Closed-form bounds for a C₂₃H₁₇ radical with four hexagons in the Hubbard model

The molecule is C₂₃H₁₇, with the SMILES [CH2]c1ccc2cc3cc(C=Cc4ccccc4)ccc3cc2c1. Its 23 carbons, numbered in that order, have one π orbital each, and the 26 bonds are 1–2–…–17, 18–19–20–21–22–23, 2–23, 5–22, 7–20, 9–18 and 12–17. The Hamiltonian is H = −t Σ hᵢⱼ + U Σ nᵢ↑nᵢ↓, where hᵢⱼ = Σσ (c†ᵢσ cⱼσ + h.c.) hops along a bond. Here t = 1 and U = 4, so energies are in units of t.

We bracket E₀, the lowest energy of this finite lattice model with 23 π electrons, from the bond graph and its spectrum. Working figures are rounded, while bounds come from interval arithmetic.

Bounds are rounded outwards (lower ones down, upper ones up), and working figures to the nearest. Gaps and percentages come from the printed bounds, and a percentage after “at least” is rounded down.

The graph is bipartite, with the 12 atoms 1, 3, 5, 7, 9, 11, 13, 15, 17, 19, 21 and 23 on one sublattice and 11 on the other, so by Lieb's theorem the ground state has spin 1/2. Its adjacency matrix A has one zero eigenvalue, and the others are ±x, where y = x² solves y¹¹ − 26y¹⁰ + 289y⁹ − … − 143 = 0. So x = 2.44382, 2.18650, 2.07672, 1.71361, 1.46901, 1.35998, 1.15984, 1.04618, 1, 0.60601 and 0.42807. Dropping the repulsion gives E₀ ≥ −2Σx ≥ −30.980.

Langer and Mattis's bound splits H − 23 by spin, into two copies of Tσ + Σsᵢ(nᵢσ − ½), where Tσ is one spin's hopping and sᵢ = 2nᵢ,−σ − 1 = ±1 is conserved. With s the diagonal matrix of those signs, each is at least −½tr√(A² + 1 − (As + sA)). Changing sign on one sublattice reverses only the last term, so by concavity it can be dropped:
E₀ ≥ 23 − tr√(A² + 1) ≈ 23 − 2(2.6405 + 2.4043 + 2.3049 + 1.9841 + 1.7771 + 1.6881 + 1.5314 + 1.4472 + 1.4142 + 1.1693 + 1.0878) − 1 = −16.8978, and the certified bound is E₀ ≥ −16.898.

Counting closed walks avoids the eigenvalues. From tr A² = 52, Jensen's inequality gives E₀ ≥ 23 − 23√(52/23 + 1) ≥ −18.534. The graph has 26 bonds, 36 two-bond paths, 47 three-bond paths, seven three-armed stars and four 6-cycles, so tr A⁴ = 2×26 + 4×36 = 196 and tr A⁶ = 2×26 + 12×36 + 6×47 + 12×7 + 12×4 = 898. The Gauss rule with these moments of y = x² has nodes at the roots of 902y² − 5231y + 4140, 0.9456 and 4.8537, with weights 15.2595 and 7.7405. It can only overestimate √(y + 1), whose fourth derivative is negative, so E₀ ≥ −17.013, which recovers 93% of the 1.636 that Jensen lost.

For upper bounds, let the two spins fill the negative levels of −A with opposite staggered potentials ±Δ. At Δ = 1.5, with ω = √(x² + Δ²), each eigenvalue ±x contributes −x²/ω to the hopping energy and Δ/ω to the total staggered moment.

x | eigenvalues | ω | x²/ω | Δ/ω
2.44382 | 2 | 2.867 | 2.083 | 0.523
2.18650 | 2 | 2.652 | 1.803 | 0.566
2.07672 | 2 | 2.562 | 1.683 | 0.585
1.71361 | 2 | 2.277 | 1.290 | 0.659
1.46901 | 2 | 2.100 | 1.028 | 0.714
1.35998 | 2 | 2.025 | 0.913 | 0.741
1.15984 | 2 | 1.896 | 0.710 | 0.791
1.04618 | 2 | 1.829 | 0.598 | 0.820
1.00000 | 2 | 1.803 | 0.555 | 0.832
0.60601 | 2 | 1.618 | 0.227 | 0.927
0.42807 | 2 | 1.560 | 0.117 | 0.962
0.00000 | 1 | 1.500 | 0.000 | 1.000

The hopping energy is −22.014, and the moment per atom is m = 0.7496. Each atom's double occupancy is (1 − mᵢ²)/4, and uneven moments only lower the total, so this spin-density wave's repulsion is at most 23(1 − m²) ≈ 10.076, and E₀ ≤ −11.938. A self-consistent unrestricted determinant reaches −11.996, with |n↑ − n↓| = 0.89 (1), 0.78 (6, 8, 10, 11, 21, 23), 0.77 (3, 4, 13, 17, 18, 19), 0.76 (14, 15, 16) and 0.67 (2, 5, 7, 9, 12, 20, 22) on the atoms in brackets.

A product of singlets puts the six-electron ground state on the hexagons {2, 3, 4, 5, 22, 23}, {7, 8, 9, 18, 19, 20} and {12, 13, 14, 15, 16, 17} (at most −3.6687 each) and the two-electron one on 10–11 (2 − √8 = −0.8284), and leaves one electron on each of atoms 1, 6 and 21. The other seven bonds average to zero, so E₀ ≤ −11.834.

With the unrestricted determinant, −16.898 ≤ E₀ ≤ −11.996, a gap of 41% of that state's binding energy from separate atoms. A matrix-product state of bond dimension 200 reaches −14.533, so at least 51% of that gap is on the upper side. The ground state is also a trial state at any other U′, with energy E₀ + (U′ − 4)D, where D = Σ⟨nᵢ↑nᵢ↓⟩. Langer and Mattis's bound is −24.075 at U′ = 1.5 and −10.471 at U′ = 8.5, so (−10.471 + 14.533)/4.5 ≤ D ≤ (−14.533 + 24.075)/2.5. The mean double occupancy D/23 therefore lies between 0.039 and 0.166.